A lower bound on the ⁴P energy of Sr³¹⁺, starting from three moments of the distance between electrons

In Sr³¹⁺, N = 7 electrons move around a fixed nucleus of charge Z = 38. In atomic units their nonrelativistic Hamiltonian is H = Σ h_i + Σ 1/r_ij, with h = −½∇² − Z/r and the second sum over the 21 pairs. We bound E, the lowest energy with total spin S = 3/2, orbital angular momentum L = 1 and even parity, in the continuum and not just in a basis set. H conserves those and the z components of S and L, so we fix them all. States and levels of H always mean those of this sector. Working is shown rounded, but the final bounds have been verified in interval arithmetic from the exact integrals. Bounds on E are rounded outwards, and the windows between them come from the printed numbers. Some other working uses unrounded values, so its last digits may not match, and a number printed as zero may only be small.

Shells and pairs
The levels of h are −Z²/2n², which is −722 for the K shell (1s) and −180.5 for the L shell (2s and 2p). Call everything orthogonal to them external, or X. There h ≥ −Z²/18 = −80.2. The lowest occupation of the shells is K²L⁵, with a one-electron energy of −(13/8)Z² = −2346.5. Its only ⁴P term comes from the configuration 1s² 2s 2p⁴.

The mean of any function of r₁₂ in a pair state is a combination of the direct and exchange radial integrals F^k and G^k of its k-th Legendre component. For Z = 1 these are:
integral | r₁₂ | 1/r₁₂ | 1/r₁₂²
F⁰(1s,1s) | 35/16 | 5/8 | 2/3
F⁰(1s,2s) | 1007/162 | 17/81 | 0.09007
G⁰(1s,2s) | −896/19683 | 16/729 | 512/10935
F⁰(1s,2p) | 2549/486 | 59/243 | 0.08833
G¹(1s,2p) | −896/2187 | 112/2187 | 256/3645
F⁰(2s,2s) | 2167/256 | 77/512 | 4/105
F⁰(2s,2p) | 2001/256 | 83/512 | 17/420
G¹(2s,2p) | −837/256 | 45/512 | 3/56
F⁰(2p,2p) | 1815/256 | 93/512 | 11/210
F²(2p,2p) | −165/256 | 45/512 | 2/21

They scale as 1/Z, Z and Z². Here are the pair states at Z = 38, with the mean number of pairs that the ⁴P term has in each.
pair | number | integrals | ⟨r₁₂⟩ | ⟨1/r₁₂⟩ | ⟨1/r₁₂²⟩
1s² ¹S | 1 | F⁰ | 0.05757 | 23.75 | 962.7
1s2s ¹S | 1/2 | F⁰ + G⁰ | 0.1624 | 8.809 | 197.7
1s2s ³S | 3/2 | F⁰ − G⁰ | 0.1648 | 7.141 | 62.45
1s2p ¹P° | 2 | F⁰ + (1/3)G¹ | 0.1344 | 9.875 | 161.4
1s2p ³P° | 6 | F⁰ − (1/3)G¹ | 0.1416 | 8.578 | 93.74
2s² ¹S | 0 | F⁰ | 0.2228 | 5.715 | 55.01
2s2p ¹P° | 1/2 | F⁰ + (1/3)G¹ | 0.1770 | 7.273 | 84.23
2s2p ³P° | 7/2 | F⁰ − (1/3)G¹ | 0.2344 | 5.047 | 32.66
2p² ¹S | 1/3 | F⁰ + (2/5)F² | 0.1798 | 8.238 | 130.6
2p² ³P | 4 | F⁰ − (1/5)F² | 0.1900 | 6.234 | 48.13
2p² ¹D | 5/3 | F⁰ + (1/25)F² | 0.1859 | 7.036 | 81.14
The pairs 2s² ¹S and 2p² ¹S have the same symmetry. The element between them, −G¹(2s,2p)/√3, is 0.04968 for r₁₂ and −1.928 for 1/r₁₂.

The upper bound
Summed over the pairs, the repulsion is 23.75 + (1/2)·8.809 + (3/2)·7.141 + 2·9.875 + 6·8.578 + (1/2)·7.273 + (7/2)·5.047 + (1/3)·8.238 + 4·6.234 + (5/3)·7.036 = 170.8, so the hydrogenic state has the energy −2175.7. With Z − q in place of Z in its orbitals, it has −(13/8)(Z² − q²) + 4.495(Z − q). That is least at q = 1.38, and gives E ≤ −2178.8. Hydrogenic orbitals with the separate charges 37.6 for 1s, 36.3 for 2s and 35 for 2p, made orthogonal in order of n, give E ≤ −2180.9.

A first lower bound
Bazley's inequality says that 1/r₁₂ ≥ Π(Π r₁₂ Π)⁻¹Π for any projector Π on pair states. For each pair we may choose Π according to where the other electrons are, since that commutes with everything that acts on the pair. Take Π to project on the KK, KL or LL pair states, whichever makes the number of K electrons 2. The resulting Hamiltonian conserves the occupation of the shells. With two K electrons, each pair within the K and L shells keeps a repulsion of 1/⟨r₁₂⟩. The exception is 2s² ¹S with 2p² ¹S, whose 2 × 2 matrix has to be inverted. That gives them 4.784 and 5.927, with −1.322 between them. All other pairs keep nothing.

In K²L⁵ the repulsion kept is 17.37 + (1/2)·6.158 + (3/2)·6.069 + 2·7.439 + 6·7.061 + (1/2)·5.649 + (7/2)·4.267 + (1/3)·5.927 + 4·5.264 + (5/3)·5.379 = 136.6, which gives an energy of −2209.9. In K²L⁴X, the K and L electrons must have spin 1 or 2. Of such terms, 1s² 2s² 2p² with 1s² 2p⁴ ³P keeps the least repulsion, 17.37 + 6.158 + 3·6.069 + 7.439 + 3·7.061 + 4.784 + 5.649 + 3·4.267 + 5.264 = 98.9 in 1s² 2s² 2p², likewise 106.6 in 1s² 2p⁴, and −0.8 between them. The lower eigenvalue of that matrix is 98.8. In the same way, each other occupation that occurs in the sector has a floor under its energy.
occupation | one-electron energy ≥ | lowest term | repulsion kept | floor
K²L⁴X | −2246.2 | 1s² 2s² 2p² with 1s² 2p⁴ ³P | 98.8 | −2147.4
K²L³X² | −2145.9 | 1s² 2s² 2p with 1s² 2p³ ²P° | 69.9 | −2076.1
KL⁶ | −1805.0 | – | 0 | −1805.0
KL⁵X | −1704.7 | – | 0 | −1704.7
KL⁴X² | −1604.4 | – | 0 | −1604.4
L⁶X | −1163.2 | – | 0 | −1163.2
L⁵X² | −1062.9 | – | 0 | −1062.9
Of the remaining occupations that symmetry doesn't rule out, K²L²X³ has the lowest floor, −1999.5.
Every floor is higher, so E ≥ −2210.0.

Spending the spare energy
The other occupations have energy to spare, and we can trade it for more repulsion in the lowest one. Write V = 1/r₁₂, W = Π(Π r₁₂ Π)⁻¹Π and Q = 1 − Π. Bazley's inequality loses Δ = ΠVΠ − W. For any operator Y, expanding (1 − r₁₂Y)†V(1 − r₁₂Y) ≥ 0 gives V ≥ Y + Y† − Y†r₁₂Y. With Y = (1 − τ)W + τVΠ, that is V ≥ ΠVΠ − (1 − τ)²Δ + τ(QVΠ + ΠVQ). The last term takes the pair out of Π, and we remove it by completing a square with any κ > 0:
V ≥ ΠVΠ − (1 − τ)²Δ − τ²σ²/κ − κQ, where σ² = ΠV²Π − (ΠVΠ)².
The best τ is Δκ/(Δκ + σ²), which recovers τΔ. In return, a pair that is outside Π now attracts with strength κ. We use this only where the other electrons' shells are those of K²L⁵ less a pair in Π, with its own κ and τ for KK, KL and LL pairs, and keep Bazley's inequality elsewhere.

For example, 1s2p ³P° has Δ = 8.578 − 1/0.1416 = 1.52 and σ² = 93.74 − 8.578² = 20.2. For small κ a class of pairs recovers about κΔ²/σ². Q can be divided as well. Let a pair with both electrons external pay κ′ in place of κ. If σ′² is the share of σ² that comes from such states, then σ²/κ becomes (σ² − σ′²)/κ + σ′²/κ′. Finding σ′² takes further exact integrals, beyond the three moments. Summed over the pairs:
pairs | Δ | σ² | σ′² | Δ²/σ²
KK | 6.38 | 399 | 277 | 0.10
KL | 16.9 | 326 | 121 | 0.88
LL | 11.0 | 150 | 84.8 | 0.80

Each other occupation pays for every pair whose removal leaves the same shells as removing a pair from K²L⁵. Its spare energy, the height of its floor above −2209.9, has to cover both that payment and the gain in the bound.
occupation | spare energy | payment
K²L⁴X | 62.5 | 2κ_KL + 4κ_LL
K²L³X² | 133.9 | κ′_LL
KL⁶ | 404.9 | 6κ_KK + 15κ_KL
KL⁵X | 505.2 | κ_KK + 5κ_KL
KL⁴X² | 605.5 | κ′_KL
L⁶X | 1047 | 6κ_KK
L⁵X² | 1147 | κ′_KK

The occupation with the least to spare for each payment is K²L⁴X. A unit of its spare energy buys at first 0.88/2 = 0.44 from KL pairs or 0.80/4 = 0.20 from LL pairs, if κ′ = κ. It pays nothing for KK pairs, so only the other occupations limit κ_KK. We optimize the prices in several forms, to two digits, and note which occupation has the least left over.
form | κ_KK | κ_KL | κ_LL | κ′_KK | κ′_KL | κ′_LL | least left over | gain
all equal | 8.7 | 8.7 | 8.7 | 8.7 | 8.7 | 8.7 | K²L⁴X | 10.3
only KK pairs | 66 | 0 | 0 | 66 | 0 | 0 | KL⁶ | 3.3
only KK and KL pairs | 10 | 22 | 0 | 10 | 22 | 0 | KL⁶ | 9.9
only KK and LL pairs | 66 | 0 | 13 | 66 | 0 | 13 | KL⁶ | 8.6
κ′ = κ in each class | 32 | 13 | 5.9 | 32 | 13 | 5.9 | K²L⁴X | 12.3
all free | 34 | 12 | 5.3 | 1100 | 580 | 110 | K²L⁴X | 17.3

The proof
KK pairs: σ²/κ is 122/34 + 277/1100 = 3.84, so take τ = 0.62 ≈ 6.38/(6.38 + 3.84). The loss is 0.38²·6.38 + 0.62²·3.84 = 2.40.
KL pairs: σ²/κ is 205/12 + 121/580 = 17.3, so take τ = 0.49 ≈ 16.9/(16.9 + 17.3). The loss is 0.51²·16.9 + 0.49²·17.3 = 8.55.
LL pairs: σ²/κ is 65.5/5.3 + 84.8/110 = 13.1, so take τ = 0.45 ≈ 11.0/(11.0 + 13.1). The loss is 0.55²·11.0 + 0.45²·13.1 = 5.97.
So K²L⁵ keeps a repulsion of 170.8 − 16.9 = 153.9, for an energy of −2192.6. After paying, the lowest other floors are −2147.4 − 2·12 − 4·5.3 = −2192.6 for K²L⁴X, −1805.0 − 6·34 − 15·12 = −2189.0 for KL⁶ and −2076.1 − 110 = −2186.1 for K²L³X².

Result
−2192.7 ≤ E ≤ −2180.9. The window of 11.8 is 6.9% of the hydrogenic state's repulsion, where Bazley's inequality alone left 29.1.